Testing a local energy checked on a grid for a well with exponential walls

(a) A particle on the line has H = −d²/dx² + V with V = (1/2)e^(−4x) + (1/2)e^(2x) (ħ²/2m = 1). E₀ is its lowest energy. Put y = e^(−x) > 0, so that y′ = −y and V = y⁴/2 + 1/(2y²). Let C be the least value of Hξ/ξ at y = 1/2, 1, 3/2 and 2, where ξ > 0 has −ξ′/ξ = 5/3 − 7y/3. Prove or refute the claim E₀ ≥ C.
(b) As in (a), with V = e^(−4x) + (1/2)e^(2x) (which becomes y⁴ + 1/(2y²)) and −ξ′/ξ = 2 − 3y.
(c) As in (a), with V = 9e^(−4x) + (1/2)e^(2x) (which becomes 9y⁴ + 1/(2y²)) and −ξ′/ξ = 4 − 7y.

Bounds are rounded outwards (lower ones down, upper ones up), and in the proof C is rounded towards E₀. Gaps and percentages come from the rounded numbers as printed.

(a) The local energy is y⁴/2 + 1/(2y²) + 7y/3 − (49y²/9 − 70y/9 + 25/9) = y⁴/2 − 49y²/9 + 91y/9 − 25/9 + 1/(2y²), with the values
  y = 1/2: 1/32 − 49/36 + 91/18 − 25/9 + 2 = 283/96
  y = 1: 1/2 − 49/9 + 91/9 − 25/9 + 1/2 = 26/9
  y = 3/2: 81/32 − 49/4 + 91/6 − 25/9 + 2/9 = 833/288
  y = 2: 8 − 196/9 + 182/9 − 25/9 + 1/8 = 91/24
so C = 26/9 < 2.889. But at y = 2/3 it is 8/81 − 196/81 + 182/27 − 25/9 + 9/8 = 1793/648, which is lower, so Barta's inequality with ξ does not give C.

For real W(x), integrating ‖ψ′ + Wψ‖² by parts gives H = A†A + U, with A = d/dx + W and U = V + W′ − W². As A†A ≥ 0, E₀ ≥ inf U, and a number lies under U if the difference can be written with no negative term. With W = ky² + by + a/y, U = (1/2 − k²)y⁴ − 2bky³ − (b² + 2k)y² − (2ak + b)y − 2ab + a/y + (1/2 − a²)/y², and inf U is largest near a = 0.707, b = −0.771 and k = −0.538. For W = −y²/2 − 4y/5 + 7/(10y),
  W′ = y² + 4y/5 + 7/(10y) and W² = y⁴/4 + 4y³/5 + 16y²/25 − 7y/10 − 28/25 + 49/(100y²)
  U = y⁴/4 − 4y³/5 + 9y²/25 + 3y/2 + 28/25 + 7/(10y) + 1/(100y²)
  y²(U − 37/12) = y⁶/4 − 4y⁵/5 + 9y⁴/25 + 3y³/2 − 589y²/300 + 7y/10 + 1/100 = (y − 1)²[y(y − 4/3)²(y/4 + 11/30) + 46y/675 + 1/100] + 13y⁴/300 + y³/75 ≥ 0
so E₀ ≥ 37/12 > 3.083. That exceeds C, so the claim is true here.

Upper bound. The mean energy of any trial state is at least E₀. Take ψ = φ = y³ e^(−7y/2), so that ψ′/φ = 7y/2 − 3. Averaging over the normalized φ², ⟨yⁿ⁺¹⟩/⟨yⁿ⟩ = (n + 6)/7, so ⟨1/y²⟩ = 49/20, ⟨y⟩ = 6/7, ⟨y²⟩ = 6/7 and ⟨y⁴⟩ = 432/343. Then
  kinetic = ⟨49y²/4 − 21y + 9⟩ = 21/2 − 18 + 9 = 3/2
  potential = ⟨y⁴/2 + 1/(2y²)⟩ = 216/343 + 49/40 = 25447/13720
and E₀ ≤ 3/2 + 25447/13720 = 46027/13720 < 3.355.

So 3.083 ≤ E₀ ≤ 3.355, a gap of 12% of the zero-point energy (2.33). Numerically (uncertified) E₀ ≈ 3.2711. On the same scale the lower bound misses it by 8.1%, and the upper by 3.6%. C ≈ 2.8889 lies below the numerical E₀ by 16% of that scale.

(b) The local energy is y⁴ + 1/(2y²) + 3y − (9y² − 12y + 4) = y⁴ − 9y² + 15y − 4 + 1/(2y²), with the values
  y = 1/2: 1/16 − 9/4 + 15/2 − 4 + 2 = 53/16
  y = 1: 1 − 9 + 15 − 4 + 1/2 = 7/2
  y = 3/2: 81/16 − 81/4 + 45/2 − 4 + 2/9 = 509/144
  y = 2: 16 − 36 + 30 − 4 + 1/8 = 49/8
so C = 53/16 < 3.313. But at y = 3/5 it is 81/625 − 81/25 + 9 − 4 + 25/18 = 36883/11250, which is lower, so Barta's inequality with ξ does not give C.

With W = ky² + by + a/y, U = (1 − k²)y⁴ − 2bky³ − (b² + 2k)y² − (2ak + b)y − 2ab + a/y + (1/2 − a²)/y², and inf U is largest near a = 0.707, b = −0.919 and k = −0.765. For W = −3y²/4 − 9y/10 + 7/(10y),
  W′ = 3y²/2 + 9y/10 + 7/(10y) and W² = 9y⁴/16 + 27y³/20 + 81y²/100 − 21y/20 − 63/50 + 49/(100y²)
  U = 7y⁴/16 − 27y³/20 + 69y²/100 + 39y/20 + 63/50 + 7/(10y) + 1/(100y²)
  y²(U − 43/12) = 7y⁶/16 − 27y⁵/20 + 69y⁴/100 + 39y³/20 − 697y²/300 + 7y/10 + 1/100 = (y − 2/3)²[(y − 3/2)²(7y²/16 + 131y/240 + 1/100) + 559y²/4800 + 3373y/8640] + 203y²/32400 + 583y/24300 ≥ 0
so E₀ ≥ 43/12 > 3.583. That exceeds C, so the claim is true here.

Upper bound. Take ψ = φ = y³ e^(−4y), so that ψ′/φ = 4y − 3. Averaging over the normalized φ², ⟨yⁿ⁺¹⟩/⟨yⁿ⟩ = (n + 6)/8, so ⟨1/y²⟩ = 16/5, ⟨y⟩ = 3/4, ⟨y²⟩ = 21/32 and ⟨y⁴⟩ = 189/256. Then
  kinetic = ⟨16y² − 24y + 9⟩ = 21/2 − 18 + 9 = 3/2
  potential = ⟨y⁴ + 1/(2y²)⟩ = 189/256 + 8/5 = 2993/1280
and E₀ ≤ 3/2 + 2993/1280 = 4913/1280 < 3.839.

So 3.583 ≤ E₀ ≤ 3.839, a gap of 10% of the zero-point energy (2.57). Numerically (uncertified) E₀ ≈ 3.7596. On the same scale the lower bound misses it by 6.9%, and the upper by 3.1%. C = 3.3125 lies below the numerical E₀ by 17% of that scale.

(c) The local energy is 9y⁴ + 1/(2y²) + 7y − (49y² − 56y + 16) = 9y⁴ − 49y² + 63y − 16 + 1/(2y²), with the values
  y = 1/2: 9/16 − 49/4 + 63/2 − 16 + 2 = 93/16
  y = 1: 9 − 49 + 63 − 16 + 1/2 = 15/2
  y = 3/2: 729/16 − 441/4 + 189/2 − 16 + 2/9 = 2021/144
  y = 2: 144 − 196 + 126 − 16 + 1/8 = 465/8
so C = 93/16 < 5.813. But at y = 1/3 it is 1/9 − 49/9 + 21 − 16 + 9/2 = 25/6, which is lower, so Barta's inequality with ξ does not give C.

With W = ky² + by + a/y, U = (9 − k²)y⁴ − 2bky³ − (b² + 2k)y² − (2ak + b)y − 2ab + a/y + (1/2 − a²)/y², and inf U is largest near a = 0.707, b = −1.65 and k = −2.30. For W = −23y²/10 − 49y/30 + 7/(10y),
  W′ = 23y²/5 + 49y/30 + 7/(10y) and W² = 529y⁴/100 + 1127y³/150 + 2401y²/900 − 161y/50 − 343/150 + 49/(100y²)
  U = 371y⁴/100 − 1127y³/150 + 1739y²/900 + 364y/75 + 343/150 + 7/(10y) + 1/(100y²)
  y²(U − 148/25) = 371y⁶/100 − 1127y⁵/150 + 1739y⁴/900 + 364y³/75 − 109y²/30 + 7y/10 + 1/100 = y(y − 1/2)²[(y − 1)²(371y/100 + 97/60) + 2(y − 5/6)² + 209y/3600] + (23/320)(y − 74/207)² + 607/745200 ≥ 0
so E₀ ≥ 148/25 = 5.92. That exceeds C, so the claim is true here.

Upper bound. Take ψ = φ = y⁴ e^(−15y/2), so that ψ′/φ = 15y/2 − 4. Averaging over the normalized φ², ⟨yⁿ⁺¹⟩/⟨yⁿ⟩ = (n + 8)/15, so ⟨1/y²⟩ = 75/14, ⟨y⟩ = 8/15, ⟨y²⟩ = 8/25 and ⟨y⁴⟩ = 176/1125. Then
  kinetic = ⟨225y²/4 − 60y + 16⟩ = 18 − 32 + 16 = 2
  potential = ⟨9y⁴ + 1/(2y²)⟩ = 176/125 + 75/28 = 14303/3500
and E₀ ≤ 2 + 14303/3500 = 21303/3500 < 6.087.

So 5.920 ≤ E₀ ≤ 6.087, a gap of 4.7% of the zero-point energy (3.55). Numerically (uncertified) E₀ ≈ 6.0243. On the same scale the lower bound misses it by 2.9%, and the upper by 1.8%. C = 5.8125 lies below the numerical E₀ by 6.0% of that scale.